An electron around a charged core in a ring with a magnetic field: local-energy bounds

In effective atomic units, H = ½(−i∇ + A)² − 1/r acts in the 2D continuum region 0.5 < r < 1, with ψ = 0 on both walls. The vector potential A_φ = 2r describes a uniform field B = 4. States go as e^(imφ). Bound E, the second level with m = −1, from both sides. Levels are counted within that sector.

Bounds, including intermediate ones, are rounded outwards (lower ones down, upper ones up). Gaps and shortfalls come from the printed numbers.

Here ½(m/r + A_φ)² = 0.5/r² − 2 + 2r². Since −1/r − 2 + 2r² ≥ −3.5, and the second level without it is at least 79.69, E ≥ 76.19. The terms −2 + 2r² are at least −1.5. Removing the walls at r = 0.5 and 1 lowers every level, to the Coulomb level n = 1 + 3/2 = 5/2, so E ≥ −1²/(2·2.5²) − 1.5 = −1.580. A share 0.053 of the kinetic energy holds −1/r above its level n = 3/2, −(2/9)/0.053. The other 0.947 sees the empty cavity, whose second level exceeds 79.69, so E ≥ 0.947·79.69 − (2/9)/0.053 − 1.5 ≥ 69.77.

Put r = 0.5 + ½x and write the radial function as f(x). On 0 < x < 1,
  Hf = [−(4 + 8x + 4x²)f″ − (4 + 4x)f′ − (3 + 8x − 2x² − 4x³ − x⁴)f]/(2 + 4x + 2x²).
The boundary conditions are f(0) = 0 and f(1) = 0. Any such f with one simple node and a bounded local energy e = Hf/f is the second eigenfunction of H − e, with eigenvalue 0, so E lies between the extremes of e. The node is put at x = 1/2. For e to stay finite, f needs f″(0) = −f′(0), f″(1) = −½f′(1) and f″(1/2) = −(2/3)f′(1/2).

The simplest choice is f = 502x − 251x² − 4552x³ + 8273x⁴ − 4752x⁵ + 780x⁶ = x(1 − x)(1 − 2x)(502 + 1255x − 1791x² + 390x³). Then e = (111758 + 212043x + 46737x² − 38484x³ − 1180x⁴ − 5129x⁵ − 231x⁶ + 390x⁷)/(1004 + 4518x + 2442x² − 3874x³ − 2022x⁴ + 780x⁵), which is least near x = 0.49 and greatest at x = 1, so 68.2 ≤ E ≤ 114.5.

Degree 9 allows:
  f = x(1 − x)(1 − 2x)(34 + 85x − 23x² − 147x³ − x⁴ + 128x⁵ − 52x⁶) = 34x − 17x² − 210x³ + 92x⁴ + 394x⁵ − 163x⁶ − 438x⁷ + 412x⁸ − 104x⁹,
  f′ = 34 − 34x − 630x² + 368x³ + 1970x⁴ − 978x⁵ − 3066x⁶ + 3296x⁷ − 936x⁸,
  f″ = −34 − 1260x + 1104x² + 7880x³ − 4890x⁴ − 18396x⁵ + 23072x⁶ − 7488x⁷,
  (2 + 4x + 2x²)·Hf = 5210x + 8235x² − 33430x³ − 55742x⁴ + 74844x⁵ + 87280x⁶ − 78396x⁷ − 38214x⁸ + 29578x⁹ − 259x¹⁰ + 1002x¹¹ − 4x¹² − 104x¹³,
  e = (5210 + 23865x + 27745x² − 20237x³ − 41357x⁴ + 3683x⁵ + 15367x⁶ + 521x⁷ + 407x⁸ − 80x⁹ − 52x¹⁰)/(68 + 306x + 362x² − 216x³ − 636x⁴ − 42x⁵ + 406x⁶ + 48x⁷ − 104x⁸).
Expand both polynomials in x^j(1 − x)^(10 − j):
j | numerator | denominator | ratio
0 | 5210 | 68 | 76.62
1 | 75965 | 986 | 77.04
2 | 476980 | 6176 | 77.23
3 | 1686063 | 21856 | 77.14
4 | 3692604 | 47972 | 76.97
5 | 5204194 | 67570 | 77.02
6 | 4748372 | 61272 | 77.50
7 | 2746964 | 35108 | 78.24
8 | 956120 | 12192 | 78.42
9 | 181224 | 2352 | 77.05
10 | 15072 | 192 | 78.50
The denominators are positive, so f has no other zero and e is a weighted mean of the ratios. Rows 0 and 10, rounded outwards, prove 76.61 ≤ E ≤ 78.50.

The next level in the sector is Δ ≈ 98.7 higher. Polynomials that share a numerical solution's node, near x = 0.4988, are fitted to flatten e about its energy. Checked exactly, they give:
degree | lower | upper | gap/Δ | seconds
8 | 75.9 | 78.6 | 0.027 | 0.02
10 | 77.41 | 77.54 | 0.0013 | 0.02
12 | 77.4736 | 77.4761 | 2.5e-5 | 0.03
14 | 77.474889 | 77.474924 | 3.5e-7 | 0.05

At E ≈ 77.47 the eigenfunction's series begins x − 0.5x² − 6.25x³ + 3.00x⁴ + 11.0x⁵, and f/34 begins x − 0.5x² − 6.18x³ + 2.71x⁴ + 11.6x⁵. The printed f of degree 9 has ⟨r⟩ ≈ 0.7499, against 0.7502 for the eigenfunction (both uncertified). Its bounds are 0.019 Δ apart, while its mean energy is only 7.0e-6 Δ below E (from unrounded values). With the node held at 1/2, the fit of degree 14 gives only 76.98 ≤ E ≤ 77.97, a gap of 0.010 Δ. The comparison bounds fall short of the best upper bound by 0.013 Δ (potential's minimum), 0.80 Δ (free atom) and 0.078 Δ (shared kinetic energy).

Local-energy bounds on the lowest level at five values of m:
m | lower | upper
1 | 22.223 | 22.224
0 | 19.290 | 19.291
−1 | 18.223 | 18.224
−2 | 19.011 | 19.012
−3 | 21.622 | 21.623
So E lies above the lowest levels of m = 1, 0, −1, −2 and −3.